Bottom of the lowest band, from local energies, in a hexagonal lattice with space group P6/mcc

A particle in the infinite continuum has H = −∇² + V, where

V = −1.5 C₁
C₁ = [cos(3x − 2y) − cos(3x − y) − cos(2x − 3y) + cos(2x + y) + cos(x − 3y) − cos(x + 2y)] cos z

The coordinates are the phases bᵢ·r of the cell's reciprocal basis, so ∇² = ∂x² + ∂x∂y + ∂y² + 0.5∂z², with energies in units of ħ²b₁²/2m. Reciprocal vectors G = (h, j, l) have integer entries, and |G|² = h² + hj + j² + 0.5l². Bound the least energy E₀, which is measured from V's mean.

Bounds are rounded outwards (lower ones down, upper ones up). Percentages come from the printed numbers.

Term by term V ≥ −(1.5×6) = −9, and subdividing the cell proves V ≥ v = −5.8. To improve on E₀ ≥ −5.8, write H = (∇ + ∇S)†·(∇ + ∇S) + ε, with S real and periodic. Here ε = V + ∇²S − |∇S|² is the local energy of exp(−S). The first term is nonnegative and annihilates exp(−S), so min ε ≤ E₀ ≤ max ε (Barta).

Build S from C₁. Each symmetrized wave C below has −∇²C = tC, so its coefficient in ∇Cᵢ·∇Cⱼ is that in CᵢCⱼ times (tᵢ + tⱼ − t)/2.

wave | t | size at most
C₁ | 7.5 | 6
C₂ = cos x + cos y + cos(x − y) | 1 | 3
C₃ = cos 2z | 2 | 1
C₄ = cos(2x − y) + cos(x − 2y) + cos(x + y) | 3 | 3
C₅ = [cos x + cos y + cos(x − y)] cos 2z | 3 | 3
C₆ = [cos(2x − y) + cos(x − 2y) + cos(x + y)] cos 2z | 5 | 3
C₇ = cos(3x − 2y) + cos(3x − y) + cos(2x − 3y) + cos(2x + y) + cos(x − 3y) + cos(x + 2y) | 7 | 6
C₈ = [cos(3x − 2y) + cos(3x − y) + cos(2x − 3y) + cos(2x + y) + cos(x − 3y) + cos(x + 2y)] cos 2z | 9 | 6
C₉ = cos(4x − 2y) + cos(2x − 4y) + cos(2x + 2y) | 12 | 3
C₁₀ = [cos(4x − 2y) + cos(2x − 4y) + cos(2x + 2y)] cos 2z | 14 | 3
C₁₁ = cos 4x + cos 4y + cos(4x − 4y) | 16 | 3
C₁₂ = [cos 4x + cos 4y + cos(4x − 4y)] cos 2z | 18 | 3
C₁₃ = cos(5x − 4y) + cos(5x − y) + cos(4x − 5y) + cos(4x + y) + cos(x − 5y) + cos(x + 4y) | 21 | 6
C₁₄ = [cos(5x − 4y) + cos(5x − y) + cos(4x − 5y) + cos(4x + y) + cos(x − 5y) + cos(x + 4y)] cos 2z | 23 | 6
C₁₅ = cos 5x + cos 5y + cos(5x − 5y) | 25 | 3
C₁₆ = cos(6x − 3y) + cos(3x − 6y) + cos(3x + 3y) | 27 | 3
C₁₇ = [cos 5x + cos 5y + cos(5x − 5y)] cos 2z | 27 | 3
C₁₈ = cos(6x − 4y) + cos(6x − 2y) + cos(4x − 6y) + cos(4x + 2y) + cos(2x − 6y) + cos(2x + 4y) | 28 | 6
C₁₉ = [cos(6x − 3y) + cos(3x − 6y) + cos(3x + 3y)] cos 2z | 29 | 3
C₂₀ = [cos(6x − 4y) + cos(6x − 2y) + cos(4x − 6y) + cos(4x + 2y) + cos(2x − 6y) + cos(2x + 4y)] cos 2z | 30 | 6

C₁² = 3/2 − (1/2) C₂ + (3/2) C₃ − (1/2) C₄ − (1/2) C₅ − (1/2) C₆ + (1/2) C₇ + (1/2) C₈ − (1/2) C₉ − (1/2) C₁₀ − (1/2) C₁₁ − (1/2) C₁₂ + (1/2) C₁₃ + (1/2) C₁₄ − (1/2) C₁₅ − (1/2) C₁₆ − (1/2) C₁₇ + (1/4) C₁₈ − (1/2) C₁₉ + (1/4) C₂₀, so |∇C₁|² = 45/4 − (7/2) C₂ + (39/4) C₃ − 3 C₄ − 3 C₅ − (5/2) C₆ + 2 C₇ + (3/2) C₈ − (3/4) C₉ − (1/4) C₁₀ + (1/4) C₁₁ + (3/4) C₁₂ − (3/2) C₁₃ − 2 C₁₄ + (5/2) C₁₅ + 3 C₁₆ + 3 C₁₇ − (13/8) C₁₈ + (7/2) C₁₉ − (15/8) C₂₀

For S = s₁C₁, ε has mean −11.25 s₁², and its terms include C₁ times −1.5 − 7.5 s₁.

The coefficient −0.2 would make ∇²S cancel V. Tuned for a term-by-term estimate, S = −0.14 C₁ gives
ε = −0.2205 − 0.45 C₁ + 0.0686 C₂ − 0.1911 C₃ + 0.0588 C₄ + 0.0588 C₅ + 0.049 C₆ − 0.0392 C₇ − 0.0294 C₈ + 0.0147 C₉ + 0.0049 C₁₀ − 0.0049 C₁₁ − 0.0147 C₁₂ + 0.0294 C₁₃ + 0.0392 C₁₄ − 0.049 C₁₅ − 0.0588 C₁₆ − 0.0588 C₁₇ + 0.03185 C₁₈ − 0.0686 C₁₉ + 0.03675 C₂₀.
The waves add up to at most 5.6547 in size, so E₀ ≥ −5.876, which is no better than v.

Subdivision proves −1.944 ≤ ε ≤ 1.74 everywhere.

Since min ε is concave in S, it can be maximized numerically, and then proved by subdivision. The listed waves join S in order of their terms' sizes in the last ε above. The shortfall is measured from the upper end of −0.548 ≤ E₀ ≤ −0.547, which Ritz's method and a Schur complement give in 521 fully symmetric functions (the ground state is positive, so it has that symmetry).

waves in S | rounded coefficient of C₁ | E₀ ≥ | relative shortfall | time
C₁ | −0.15 | −1.935 | 254% | 0.3 s
+ C₇, C₁₄ | −0.16 | −1.731 | 216% | 1.6 s
+ C₂, C₁₉, C₂₀ | −0.18 | −1.375 | 151% | 0.9 s
+ C₃, C₄, C₅, C₈, C₁₈ | −0.17 | −1.009 | 84% | 1.1 s
+ C₆, C₉, C₁₀, C₁₁, C₁₂, C₁₃, C₁₅, C₁₆, C₁₇ | −0.19 | −0.820 | 50% | 1.3 s

Add one wave to C₁ and optimize again, for six of the 19 others. C₃ with a rounded coefficient of −0.27 gives E₀ ≥ −1.460 (removing 34% of the shortfall), C₇ with −0.0022 gives −1.876 (4.3%), C₁₉ with −0.0041 gives −1.791 (10%) and C₂₀ with 0.0087 gives −1.873 (4.5%). C₂ and C₁₄ each remove little or nothing.

Second-order perturbation theory gives −1.5²×(3/2)/7.5 ≈ −0.4500, which is provably too high, by about 18% of |E₀|.